Ground-state bootstrap of coupled anharmonic modes

On the whole of ℝ², with ħ = 1, H = ½(p_x² + p_y²) + V and
  V = −0.5x² + 0.25x⁴ + 0.5y⁴ + 0.25xy³.
Bound the ground energy E₀ on both sides.

Bounds, including derived ones, are rounded outwards (lower ones down, upper ones up). Widths and growth factors come from the printed numbers, and keep two significant digits.

The ground state is invariant under (x, y) → (−x, −y). The partial derivatives of V are
  V_x = x³ + 0.25y³ − x
  V_y = 0.75xy² + 2y³
Stationarity, ⟨[H, O]⟩ = 0, gives
  O = xp_x: ⟨p_x²⟩ = ⟨x⁴⟩ + 0.25⟨xy³⟩ − ⟨x²⟩
  O = yp_y: ⟨p_y²⟩ = 0.75⟨xy³⟩ + 2⟨y⁴⟩
  O = xp_y − yp_x: −⟨x³y⟩ + 0.75⟨x²y²⟩ + 2⟨xy³⟩ − 0.25⟨y⁴⟩ + ⟨xy⟩ = 0
So E₀ = ⟨ε⟩, with ε = 0.75x⁴ + 0.75xy³ + 1.5y⁴ − x².

Every state has ⟨O†O⟩ ≥ 0, and the ground state also has ⟨O†[H, O]⟩ ≥ 0, as O cannot lower its energy. For O = ∂_x + W, with a polynomial W, these are ⟨P⟩ ≥ 0 and ⟨N⟩ ≥ 0, where
  P = xV_x + W² − W_x, N = ½V_xx − 2WV_x + 0.5|∇W|², and likewise in the other variables.

From below:
  O = ∂_x + 0.4x + 0.1y: P₁ = x⁴ + 0.25xy³ − 0.84x² + 0.08xy + 0.01y² − 0.4
  O = ∂_y + 0.1x + y: P₂ = 0.75xy³ + 2y⁴ + 0.01x² + 0.2xy + y² − 1
  ε − 0.5P₁ − 0.5P₂ = 0.25x⁴ + 0.25xy³ + 0.5y⁴ − 0.585x² − 0.14xy − 0.505y² + 0.7
This equals 0.19 + vᵀGv, where the positive pivots of G's Gaussian elimination show that it is a sum of squares:
  v = (y², xy, x², 1), G = [0.5, 0.125, −0.02, −0.2525; 0.125, 0.04, 0, −0.07; −0.02, 0, 0.25, −0.2925; −0.2525, −0.07, −0.2925, 0.51], pivots ≈ 0.50, 0.0088, 0.25, 0.015
Hence E₀ ≥ 0.19.

From above:
  O = ∂_x + 2x: N₃ = −4x⁴ − xy³ + 5.5x² + 1.5
  O = ∂_y + 2.1y: N₄ = −3.15xy³ − 8.4y⁴ + 0.75xy + 3y² + 2.205
  −ε − 0.2N₃ − 0.24N₄ = 0.05x⁴ + 0.206xy³ + 0.516y⁴ − 0.1x² − 0.18xy − 0.72y² − 0.8292
This equals −1.19 + vᵀGv:
  v = (y², xy, x², 1), G = [0.516, 0.103, −0.02, −0.36; 0.103, 0.04, 0, −0.09; −0.02, 0, 0.05, −0.05; −0.36, −0.09, −0.05, 0.3608], pivots ≈ 0.52, 0.019, 0.048, 0.018
Hence E₀ ≤ 1.19.

Give weight 1 to x and y and weight 2 to each momentum. Both conditions, for all O up to a total weight, and stationarity, for products of two such O, form a semidefinite program in the moments. Its least and greatest ⟨H⟩ bound E₀, and its duals are checked exactly. The width between the bounds is relative to the zero-point energy, E₀ − min V ≈ 0.923.

constraints | free moments | lower | upper | width | seconds
⟨V⟩ with position moments only | 8 | −0.2534 | none | — | 0.01
weight 2, without ⟨O†[H, O]⟩ ≥ 0 | 7 | 0.212 | none | — | 0.02
weight 2 (8 operators) | 7 | 0.212 | 1.122 | 0.99 | 0.03
weight 3 (16 operators) | 15 | 0.6599 | 0.767 | 0.12 | 0.05
weight 4 (30 operators) | 24 | 0.669269 | 0.6742 | 0.0053 | 0.1
weight 5 (50 operators) | 39 | 0.66933496 | 0.669360 | 2.7×10⁻⁵ | 0.6
weight 6 (80 operators) | 55 | 0.669335413 | 0.66933565 | 2.6×10⁻⁷ | 2

Trial states give E₀ ≤ 0.6775 (Hartree product) and E₀ ≤ 0.669335421 (44 oscillator states a variable). The bootstrap's upper bound passes the first at weight 4.

With constraints left out at weight 5, each bound's distance from the opposite end of the best interval, [0.669335413, 0.669335421], grows by the factor in brackets:

restriction | lower | upper
momenta appear in no product | 0.654 (×33000) | 0.911 (×9800)
no product of two momenta | 0.66921 (×270) | 0.6712 (×76)
no O above weight 2 mixes variables | 0.66835 (×2100) | 0.6738 (×180)
⟨O†[H, O]⟩ ≥ 0 only to weight 4, stationarity kept | 0.669269 (×140) | 0.6742 (×200)
no O of weight 5 acts on y | 0.669314 (×46) | 0.66990 (×23)

The same constraints bound other means. The further columns are uncertified.

mean of | certified at weight 5 | a loose optimum at weight 2, without ⟨O†[H, O]⟩ ≥ 0 | Hartree product state
x² | [0.67781, 0.67785] | 1.217 | 0.67
y² | [0.37189, 0.37190] | 0.53 | 0.36
xy | [−0.05768, −0.05767] | −0.12 | 0 within 10⁻⁴
x⁴ | [1.11484, 1.11491] | 1.482 | 1.09
p_x² | [0.42014, 0.42019] | 0.21 | 0.42

The loose optimum has ⟨x⁴⟩/⟨x²⟩² = 1.00, as if |x| took a single value, while the true ratio is in [2.426, 2.427]. The covariance of x and y is in [−0.05768, −0.05767], so they are anticorrelated. O = x − 0.16y − 0.07x³ + 0.01x²y has zero mean, ⟨O[H, O]⟩ ≤ 0.3933 and ⟨O²⟩ ≥ 0.5583, so E₁ − E₀ ≤ 0.705 (diagonalization gives 0.702).